A ladder of bounds on the lowest ¹Σg⁺, ³Σu⁺ and ¹Σu⁺ levels of LiH₂³⁺ (line, R = 1.25 bohr)

Two electrons move in the continuum around fixed nuclei: H(1), Li and H(2) lie on a line in that order, with spacing R, where R = 1.25. In atomic units Ĥ = h₁ + h₂ + 1/r₁₂, with h = −∇²/2 − 1/r_H(1) − 3/r_Li − 1/r_H(2). Energies omit the nuclear repulsion, 2·3/1.25 + 1/2.5 = 5.2. The point group is D∞h, of whose rotations about the z axis only multiples of 45° are used to sort the states. In each of the sectors ¹Σg⁺ (totally symmetric), ³Σu⁺ (transforming like z) and ¹Σu⁺, the levels are E₀ ≤ E₁ ≤ …, with each multiplet counted once. Enclose E₀.

Bounds are rounded outwards (lower ones and ρ down, upper ones up). Percentage gaps come from the printed numbers.

The simplest bound unites the centres. With the hydrogen-like g_A = −∇²/2 − 5/r_A, h = (1/5)g_H(1) + (3/5)g_Li + (1/5)g_H(2), so dropping the repulsion and filling each g's shells gives at least −25 for singlets (1s²) and −15.625 for triplets (1s 2s). The states of h below −0.63 are counted by the eigenvalues above 1 of its Birman–Schwinger kernel. Expanding that in 1950 Sturmians, with a bound on the rest, shows that eigenvalue number 31 is at most 0.929, so there are only 30: 6×σg + 4×σu + 4×πu + 2×πg + 2×δg + δu + φu. Gaussian orbitals |i⟩ approximate those, and 3×σg + 2×πu + πg + 2×σu + δg more allow for correlation. Bounds on their residuals prove h ≥ Σ eᵢ|i⟩⟨i| − 0.63(1 − P), where P projects on all 43. These are the main ones used below, with their radius about the centre of charge, their mean inverse distance from each kind of centre (which shows where they sit) and their e:

orbital | √⟨r²⟩ | ⟨1/r_H(1)⟩ | ⟨1/r_Li⟩ | e
1σg | 0.577 | 0.81 | 3.00 | −6.105
1σu | 1.38 | 1.01 | 0.91 | −2.914
2σg | 1.67 | 0.85 | 1.00 | −2.462
3σg | 2.1 | 0.64 | 0.59 | −1.562
2σu | 3.0 | 0.47 | 0.48 | −1.293
4σg | 3.4 | 0.39 | 0.48 | −1.154
3σu | 3.4 | 0.39 | 0.36 | −0.844
4σu | 5.2 | 0.27 | 0.28 | −0.735

¹Σg⁺ has 9·10/2 (σg⊗σg) + 6·7/2 (σu⊗σu) + 6·7/2 (πu⊗πu) + 3·4/2 (πg⊗πg) + 3·4/2 (δg⊗δg) + 1·2/2 (δu⊗δu) + 1·2/2 (φu⊗φu) = 101 configurations. ³Σu⁺ has 9·6 (σg⊗σu) + 6·3 (πu⊗πg) + 3·1 (δg⊗δu) = 75 configurations. ¹Σu⁺ has 9·6 (σg⊗σu) + 6·3 (πu⊗πg) + 3·1 (δg⊗δu) = 75 configurations. Without repulsion a configuration has its bare energy, the sum of its e. A state with an electron outside P is only known to lie above −6.105 − 0.63 = −6.735, a ceiling on every bound from these orbitals. Bazley's projection restores part of the repulsion: by Cauchy–Schwarz, 1/r₁₂ is at least the operator that is (Q r₁₂ Q)⁻¹ on a set Q of configurations and 0 elsewhere, so that replacement lowers every level.

Alone in Q, a configuration is lifted by 1/⟨r₁₂⟩, which is less than its true ⟨1/r₁₂⟩, while the others stay at their bare energies. The lowest few are:

sector | configuration | bare | ⟨r₁₂⟩ | bare + 1/⟨r₁₂⟩ | ⟨1/r₁₂⟩
¹Σg⁺ | (1σg)² | −6.105 − 6.105 = −12.210 | 0.7293 | −10.84 | 1.87
¹Σg⁺ | 1σg 2σg | −6.105 − 2.462 = −8.567 | 1.616 | −7.95 | 0.905
¹Σg⁺ | 1σg 3σg | −6.105 − 1.562 = −7.667 | 2.046 | −7.18 | 0.588
¹Σg⁺ | 1σg 4σg | −6.105 − 1.154 = −7.259 | 3.262 | −6.95 | 0.440
³Σu⁺ | 1σg 1σu | −6.105 − 2.914 = −9.019 | 1.460 | −8.33 | 0.799
³Σu⁺ | 1σg 2σu | −6.105 − 1.293 = −7.398 | 2.831 | −7.04 | 0.444
³Σu⁺ | 1σg 3σu | −6.105 − 0.844 = −6.949 | 3.281 | −6.64 | 0.357
³Σu⁺ | 1σg 4σu | −6.105 − 0.735 = −6.840 | 4.951 | −6.64 | 0.266
¹Σu⁺ | 1σg 1σu | −6.105 − 2.914 = −9.019 | 1.314 | −8.26 | 0.970
¹Σu⁺ | 1σg 2σu | −6.105 − 1.293 = −7.398 | 2.808 | −7.04 | 0.495
¹Σu⁺ | 1σg 3σu | −6.105 − 0.844 = −6.949 | 3.279 | −6.64 | 0.361
¹Σu⁺ | 1σg 4σu | −6.105 − 0.735 = −6.840 | 4.943 | −6.64 | 0.286

With Q made of all configurations of the lowest orbitals (44 s in all), each sector's first two levels are bounded as follows:

orbitals | size of Q in ¹Σg⁺ | E₀ ≥ | E₁ ≥ | size of Q in ³Σu⁺ | E₀ ≥ | E₁ ≥ | size of Q in ¹Σu⁺ | E₀ ≥ | E₁ ≥
1 | 1 | −10.839 | −8.567 | 0 | −9.019 | −7.398 | 0 | −9.019 | −7.398
2 | 2 | −10.834 | −8.567 | 1 | −8.334 | −7.398 | 1 | −8.258 | −7.398
3 | 4 | −10.780 | −7.890 | 2 | −8.322 | −7.398 | 2 | −8.256 | −7.398
5 | 5 | −10.775 | −7.887 | 2 | −8.322 | −7.398 | 2 | −8.256 | −7.398
8 | 9 | −10.774 | −7.886 | 4 | −8.321 | −7.398 | 4 | −8.249 | −7.398
12 | 16 | −10.760 | −7.863 | 9 | −8.303 | −7.027 | 9 | −8.226 | −7.015
18 | 29 | −10.756 | −7.862 | 18 | −8.302 | −7.027 | 18 | −8.224 | −7.014
30 | 49 | −10.749 | −7.855 | 34 | −8.297 | −7.017 | 34 | −8.217 | −7.003
36 | 69 | −10.725 | −7.850 | 52 | −8.273 | −6.999 | 52 | −8.164 | −6.974
43 | 101 | −10.611 | −7.775 | 75 | −8.263 | −6.996 | 75 | −8.160 | −6.973

For a normalized ψ of K symmetrized correlated Gaussians, λ = ⟨Ĥ⟩ is an upper bound and r = (Ĥ − λ)ψ is the residual. If λ < ρ ≤ E₁, then (Ĥ − E₀)(Ĥ − ρ) ≥ 0, which gives Temple's E₀ ≥ λ − ‖r‖²/(ρ − λ). Even with half its kinetic energy, h is certified to stay above −11.1. So with T the electrons' kinetic energy and any s > 0, Ĥ + c ≥ (T + s)/2 for c = 22.2 + s/2. Dividing the product by Ĥ + c discounts the residual's short wavelengths, and gives the weighted bound E₀ ≥ λ − μ(ρ + c)/(ρ − λ) for a certified μ ≥ 2⟨r|(T + s)⁻¹|r⟩. Both norms are rounded up far enough to cover the rounding of λ.

¹Σg⁺ has ρ = −7.775, s = 5 and c = 24.7:

K | λ | ‖r‖² | μ | Temple's bound | weighted bound | seconds
2 | −10.295 | 36.0 | 0.399 | −24.6 | −12.975 | 0.09
4 | −10.436 | 23.0 | 0.116 | −19.08 | −11.174 | 0.2
8 | −10.477 | 12.9 | 0.0262 | −15.26 | −10.642 | 0.5
16 | −10.4873 | 5.82 | 0.00417 | −12.64 | −10.5134 | 1
32 | −10.48883 | 1.90 | 0.000370 | −11.189 | −10.49114 | 2.0
64 | −10.488971 | 0.837 | 2.28×10⁻⁵ | −10.798 | −10.489114 | 5.3
128 | −10.48897948 | 0.375 | 1.60×10⁻⁶ | −10.628 | −10.48898946 | 18

In the last row ρ − λ = 2.71397948, so the weighted bound subtracts 1.60×10⁻⁶·16.925/2.71397948 ≤ 0.00000998.

³Σu⁺ has ρ = −6.996, s = 5 and c = 24.7:

K | λ | ‖r‖² | μ | Temple's bound | weighted bound | seconds
4 | −8.183 | 16.2 | 0.119 | −21.9 | −9.958 | 0.2
8 | −8.236 | 10.2 | 0.0356 | −16.47 | −8.745 | 0.5
16 | −8.2501 | 4.99 | 0.00615 | −12.23 | −8.3370 | 1.2
32 | −8.2524 | 1.92 | 0.000732 | −9.79 | −8.2628 | 2.8
64 | −8.252737 | 0.795 | 5.60×10⁻⁵ | −8.886 | −8.253526 | 7.9
128 | −8.2527571 | 0.277 | 4.85×10⁻⁶ | −8.474 | −8.2528255 | 24
256 | −8.2527587 | 0.222 | 9.13×10⁻⁷ | −8.430 | −8.2527716 | 87

In the last row ρ − λ = 1.2567587, so the weighted bound subtracts 9.13×10⁻⁷·17.704/1.2567587 ≤ 0.0000129.

¹Σu⁺ has ρ = −6.973, s = 5 and c = 24.7:

K | λ | ‖r‖² | μ | Temple's bound | weighted bound | seconds
4 | −8.070 | 16.7 | 0.114 | −23.3 | −9.913 | 0.3
8 | −8.117 | 9.64 | 0.0350 | −16.55 | −8.660 | 0.6
16 | −8.131 | 5.10 | 0.00723 | −12.54 | −8.242 | 1.3
32 | −8.1338 | 1.93 | 0.000867 | −9.80 | −8.1471 | 2.6
64 | −8.13424 | 0.986 | 8.21×10⁻⁵ | −8.984 | −8.13550 | 7.3
128 | −8.134276 | 0.333 | 7.05×10⁻⁶ | −8.422 | −8.134384 | 23
256 | −8.1342790 | 0.240 | 8.50×10⁻⁷ | −8.341 | −8.1342920 | 87

In the last row ρ − λ = 1.1612790, so the weighted bound subtracts 8.50×10⁻⁷·17.727/1.1612790 ≤ 0.0000130.

Here are the lower bounds together. In brackets is each one's gap to the best upper bound, relative to the ionization energy (the ion's ground energy, from a separate trial function, less this level's upper bound: −6.104 + 10.488 = 4.384 for ¹Σg⁺, −6.104 + 8.252 = 2.148 for ³Σu⁺, −6.104 + 8.134 = 2.030 for ¹Σu⁺).

method | ¹Σg⁺ | ³Σu⁺ | ¹Σu⁺
united centres | −25 (331%) | −15.625 (343%) | −25 (831%)
bare | −12.210 (39%) | −9.019 (36%) | −9.019 (44%)
Bazley, one configuration | −10.839 (8.0%) | −8.334 (3.8%) | −8.258 (6.1%)
Bazley, 43 orbitals | −10.611 (2.8%) | −8.263 (0.48%) | −8.160 (1.3%)
Temple | −10.628 (3.2%) | −8.430 (8.3%) | −8.341 (10%)
weighted | −10.48898946 (0.00023%) | −8.2527716 (0.00060%) | −8.1342920 (0.00064%)
E₀ ∈ | [−10.48898946, −10.48897948] | [−8.2527716, −8.2527587] | [−8.1342920, −8.1342790]

³Σu⁺ − ¹Σg⁺ is in [2.23620788, 2.23623076], and the first row whose bound on ³Σu⁺ proves that order is "bare". ¹Σu⁺ − ¹Σg⁺ is in [2.35468748, 2.35471046], and the first row whose bound on ¹Σu⁺ proves that order is "bare". Adding 5.2 for the centres puts ¹Σg⁺ above −5.289, at least 1.933 above separated ground-state Li⁺ + H⁺ + H⁺ (at most −(3 − 5/16)² ≤ −7.222, by a screened 1s² trial function). Adding 5.2 for the centres puts ³Σu⁺ above −3.053, at least 1.947 above separated ground-state Li²⁺ + H + H⁺ (−9/2 − 1/2 = −5). The lowest triplet is ³Σu⁺, as the same methods give ³Σg⁺ ≥ −7.911, ³Πu ≥ −7.685, ³Πg ≥ −7.007 and at least −6.913 in every other sector. The last trial functions have these means, which are not bounds (Σ runs over the electrons, and equivalent centres are averaged):

state | kinetic energy | r₁₂ | 1/r₁₂ | Σ1/r_H(1) | Σ1/r_Li
¹Σg⁺ | 7.325 | 0.857 | 1.571 | 1.624 | 5.379
³Σu⁺ | 5.901 | 1.59 | 0.731 | 1.791 | 3.767
¹Σu⁺ | 5.989 | 1.53 | 0.804 | 1.763 | 3.801